Which of these steps are valid? Checking proposed lower bounds for the ¹S energy of Se²⁴⁺

In Se²⁴⁺, N = 10 electrons move around a fixed nucleus of charge Z = 34. In atomic units their nonrelativistic Hamiltonian is H = Σ h_i + Σ 1/r_ij, with h = −½∇² − Z/r and the second sum over the 45 pairs. We bound E, the lowest energy with total spin S = 0, orbital angular momentum L = 0 and even parity, in the continuum and not just in a basis set. H conserves those and the z components of S and L, so we fix them all. States and levels of H always mean those of this sector. Working is shown rounded, but the final bounds have been verified in interval arithmetic from the exact integrals. Bounds on E are rounded outwards, and other bounds may be too. Some working uses unrounded values, so its last digits may not match, and a number printed as zero may only be small.

Shells and pairs
The levels of h are −Z²/2n², which is −578 for the K shell (1s) and −144.5 for the L shell (2s and 2p). Call everything orthogonal to them external, or X. There h ≥ −Z²/18 = −64.2. The lowest occupation of the shells is K²L⁸, with a one-electron energy of −2Z² = −2312. Its only ¹S term comes from the configuration 1s² 2s² 2p⁶. Call it Φ. Here are the hydrogenic pair states, with the mean number of pairs that Φ has in each.
pair | number | ⟨r₁₂⟩ | ⟨1/r₁₂⟩
1s² ¹S | 1 | 0.06434 | 21.25
1s2s ¹S | 1 | 0.1815 | 7.882
1s2s ³S | 3 | 0.1842 | 6.390
1s2p ¹P° | 3 | 0.1502 | 8.836
1s2p ³P° | 9 | 0.1583 | 7.675
2s² ¹S | 1 | 0.2490 | 5.113
2s2p ¹P° | 3 | 0.1978 | 6.508
2s2p ³P° | 9 | 0.2619 | 4.516
2p² ¹S | 1 | 0.2009 | 7.371
2p² ³P | 9 | 0.2123 | 5.578
2p² ¹D | 5 | 0.2078 | 6.295
The pairs 2s² ¹S and 2p² ¹S have the same symmetry. The element between them is 0.05552 for r₁₂.

The upper bound
Summed over the pairs, the repulsion is 21.25 + 7.882 + 3·6.390 + 3·8.836 + 9·7.675 + 5.113 + 3·6.508 + 9·4.516 + 7.371 + 9·5.578 + 5·6.295 = 298.2, so the hydrogenic state has the energy −2013.8. With Z − q in place of Z in its orbitals, it has −2(Z² − q²) + 8.771(Z − q). That is least at q = 2.19, and gives E ≤ −2023.4. Hydrogenic orbitals with the separate charges 33.6 for 1s, 31.7 for 2s and 30 for 2p, made orthogonal in order of n, give E ≤ −2028.2.

A valid lower bound to start from
Bazley's inequality says that 1/r₁₂ ≥ Π(Π r₁₂ Π)⁻¹Π for any projector Π on pair states. For each pair we may choose Π according to where the other electrons are, since that commutes with everything that acts on the pair. Take Π to project on the KK, KL or LL pair states, whichever makes the number of K electrons 2. The resulting Hamiltonian conserves the occupation of the shells. With two K electrons, each pair within the K and L shells keeps a repulsion of 1/⟨r₁₂⟩. The exception is 2s² ¹S with 2p² ¹S, whose 2 × 2 matrix has to be inverted. That gives them 4.280 and 5.303, with −1.183 between them. All other pairs keep nothing.

Φ keeps a repulsion of 15.54 + 5.510 + 3·5.430 + 3·6.656 + 9·6.318 + 4.280 + 3·5.055 + 9·3.818 + 5.303 + 9·4.710 + 5·4.813 = 239.7, which gives an energy of −2072.3. Each other occupation that occurs in the sector has a floor under its energy.
occupation | one-electron energy ≥ | lowest term | repulsion kept | floor
K²L⁷X | −2231.7 | 1s² 2s² 2p⁵ ²P° | 194.8 | −2037.0
K²L⁶X² | −2151.4 | 1s² 2s² 2p⁴ ³P | 154.5 | −1997.0
Of the remaining occupations that symmetry doesn't rule out, K²L⁵X³ has the lowest floor, −1952.2.
So −2072.3 ≤ E ≤ −2028.2. Here, as exercises, are some proposals for other steps that a proof might take. We set them knowing the answers, and any of them may be wrong on purpose. An operator inequality has to hold in every state, so one test function can refute it, but only an argument can confirm it.

Proposal 1
Raise the floor under external p electrons. Count the p orbitals χ with radial part r² exp(−7.9r) along with the K and L shells. Then every p orbital orthogonal to all of these has ⟨h⟩ ≥ −37.5.
Check: Made orthogonal to 2p, χ has the weight 0.899 in 3p, at −64.2, and 0.099 in 4p, at −36.1. The combination of those two that is orthogonal to χ has ⟨h⟩ = −(0.099·64.2 + 0.899·36.1)/0.998 = −38.9. So the step is false. In the other direction, an orbital orthogonal to χ has a weight of at most 1 − 0.899 in 3p, and the rest is at −36.1 or above. So ⟨h⟩ ≥ −39.0 is valid.

Proposal 2
Use Temple's inequality, E ≥ μ − σ²/(β − μ), where μ and σ² are the mean and variance of H in Φ. For the second level β, take μ plus the one-electron energy needed to reach K²L⁷X.
Check: Here μ = −2013.8 and σ² = 2590. With β = −1933.5, the formula gives −2046.1. The inequality needs β to be above μ, and no higher than the true second level. This β assumes that an excited state has as much repulsion as Φ. But the matrix of H on Φ and the hydrogenic 1s² 2s² 2p⁵ 3p states of the same term has a second eigenvalue of −1950.0, and the true second level can only be lower. So the step is false. What we have proved is that H is at least −2037.0 on the sector's states orthogonal to Φ, so by the min-max principle its second level is at least that. That floor isn't clearly above μ, so Temple's inequality is of no use.

Proposal 3
Give both ψ = 2p² ³P and the excited pair ψ′ = 2p3p ³P some repulsion, with 1/r₁₂ ≥ 4.25|ψ⟩⟨ψ| + 1.7|ψ′⟩⟨ψ′|.
Check: The mean distances are 0.2123 and 0.3961, whose inverses are 4.71 and 2.52, so each term would be valid alone. But the two states have the same symmetry, and r₁₂ has an element of size 0.0571 between them. The sum is valid exactly if the 2 × 2 matrix of r₁₂ is at most diag(1/4.25, 1/1.7). The diagonal margins are 0.0230 and 0.192, and their geometric mean, 0.0664, has to be at least that element. So the step is valid. The second coefficient could go up to 1.85.

Proposal 4
For the pair state ψ = 1s2p ³P°, use 1/r₁₂ ≥ w|ψ⟩⟨ψ| with w = ⟨1/r₁₂⟩⟨r₁₂⟩²/⟨r₁₂²⟩.
Check: Here w = 7.675·0.1583²/0.02951 = 6.52. The sharpest test is the function f = r₁₂ψ, for which the left side is ⟨f|1/r₁₂|f⟩ = ⟨r₁₂⟩ = 0.158 and the right side is w⟨r₁₂⟩² = 0.163. So the step is false. The most that ψ can keep this way is 1/0.1583 = 6.32.

Proposal 5
Keep part of the repulsion in all the other pair states too. With ψ = 2s2p ³P°, V = 1/r₁₂ and Q = 1 − |ψ⟩⟨ψ|, use V ≥ 2.51|ψ⟩⟨ψ| + 0.6QVQ.
Check: Bazley's loss Δ = 4.516 − 1/0.2619 = 0.698 is a Schur complement: it is what the coupling QVψ costs when all of QVQ is there to resist it. With only 0.4 of QVQ left, the cost is Δ/0.4 = 1.75, and it is reached by f = [1 + c(r₁₂ − ⟨r₁₂⟩)]ψ with c = 1/(0.4⟨r₁₂⟩) = 9.54. So ψ can keep up to 2.770, and the step is valid.

Proposal 6
Carry our bound over to the same term of Tc³³⁺ by scaling, which gives −2072.3·(43/34)² = −3314.7.
Check: With lengths in units of 1/Z, H/Z² is a fixed one-electron operator plus 1/Z times the repulsion. So E/Z² can only fall as Z rises, and a lower bound on it carries over to smaller charges only. A trial state for Tc³³⁺, with the charges 42.6 for 1s, 40.7 for 2s and 39 for 2p, made orthogonal in order of n, has the energy −3335.3. So the step is false.